Comparing four minima of two electrons on charges 1, 1/3, 1/3, 1/3 and 1/3

Two electrons move in the continuum around fixed charges 1, 1/3, 1/3, 1/3 and 1/3. In atomic units Ĥ has their kinetic energy and all Coulomb energies, including C/R among the centres. E(R) is the lowest level of the symmetry named:
(a) X(1) and X(2) are the poles of a trigonal bipyramid with every edge R, and X(3), X(4) and X(5) go round its equator, with charges (1, 1/3, 1/3, 1/3, 1/3): ¹A₁ of C3v
(b) X(2), X(3), X(4) and X(5) go round a square, at a distance R from X(1) at its centre, with charges (1, 1/3, 1/3, 1/3, 1/3): ¹A₁g of D4h
(c) X(2), X(3), X(4) and X(5) form a regular tetrahedron, at a distance R from X(1) at its centre, with charges (1, 1/3, 1/3, 1/3, 1/3): ¹A₁ of Td
(d) X(2), X(3), X(4) and X(5) form a regular tetrahedron, at a distance R from X(1) at its centre, with charges (1/3, 1, 1/3, 1/3, 1/3): ¹A₁ of C3v
How do their minima over R compare?

Bounds are rounded outwards (lower ones down, upper ones up). Differences between minima and their percentages come from the printed bounds.

At sizes chosen from an uncertified scan of each curve, correlated Gaussians give upper bounds. Lower bounds come from Bazley's projection of the repulsion, or from Temple's inequality weighted by the inverse kinetic energy, with Bazley's bound on the next level of the same symmetry. Near each minimum:

curve | C | enclosures of E at sizes R
(a) | 6·(1/9)/1 + 3·(1/3)/1 + (1/3)/1.633 ≈ 1.871 | [−0.8032600, −0.8032144] at 1.885, [−0.8033316, −0.8032916] at 1.91, [−0.8032793, −0.8032272] at 1.945
(b) | 4·(1/3)/1 + 4·(1/9)/1.414 + 2·(1/9)/2 ≈ 1.759 | [−0.83545067, −0.83544741] at 1.865, [−0.83545656, −0.83545303] at 1.87, [−0.83544980, −0.83544666] at 1.884
(c) | 4·(1/3)/1 + 6·(1/9)/1.633 ≈ 1.742 | [−0.8393349, −0.8393103] at 1.833, [−0.8393748, −0.8393512] at 1.85, [−0.8393345, −0.8393112] at 1.878
(d) | 3·(1/9)/1 + (1/3)/1 + 3·(1/9)/1.633 + 3·(1/3)/1.633 ≈ 1.483 | [−0.7930768, −0.7930427] at 1.53, [−0.7931423, −0.7931098] at 1.55, [−0.7930917, −0.7930518] at 1.577

Scaling lengths by R turns R²Ĥ into a kinetic energy plus R times a fixed potential, so R²E is concave and lies above its chords. The chords through those sizes bound the minimum, and chords through further ones, which are not listed, show that E is higher in the rest of the range given. Where that range is open at one end or both, bounds without the electrons' repulsion cover what remains. A minimum over less than all R may be only local.

curve | sizes solved | range | R at the minimum | minimum | above (c)
(a) | 11 | R ≤ 11 | 1.885 to 1.945 | [−0.803375, −0.8032916] | [0.0359762, 0.0361134] (±0.19%)
(b) | 14 | R ≤ 11 | 1.865 to 1.884 | [−0.8354651, −0.83545303] | [0.0038861, 0.00395197] (±0.84%)
(c) | 12 | R ≤ 9 | 1.833 to 1.878 | [−0.839405, −0.8393512] | —
(d) | 12 | R ≤ 8 | 1.53 to 1.577 | [−0.793179, −0.7931098] | [0.0461722, 0.0462952] (±0.13%)

The minima are ordered (c) < (b) < (a) < (d). At R = 1.85, (c) is at least 0.0038861 below each of the others anywhere in its range. Nothing is proved about other shapes.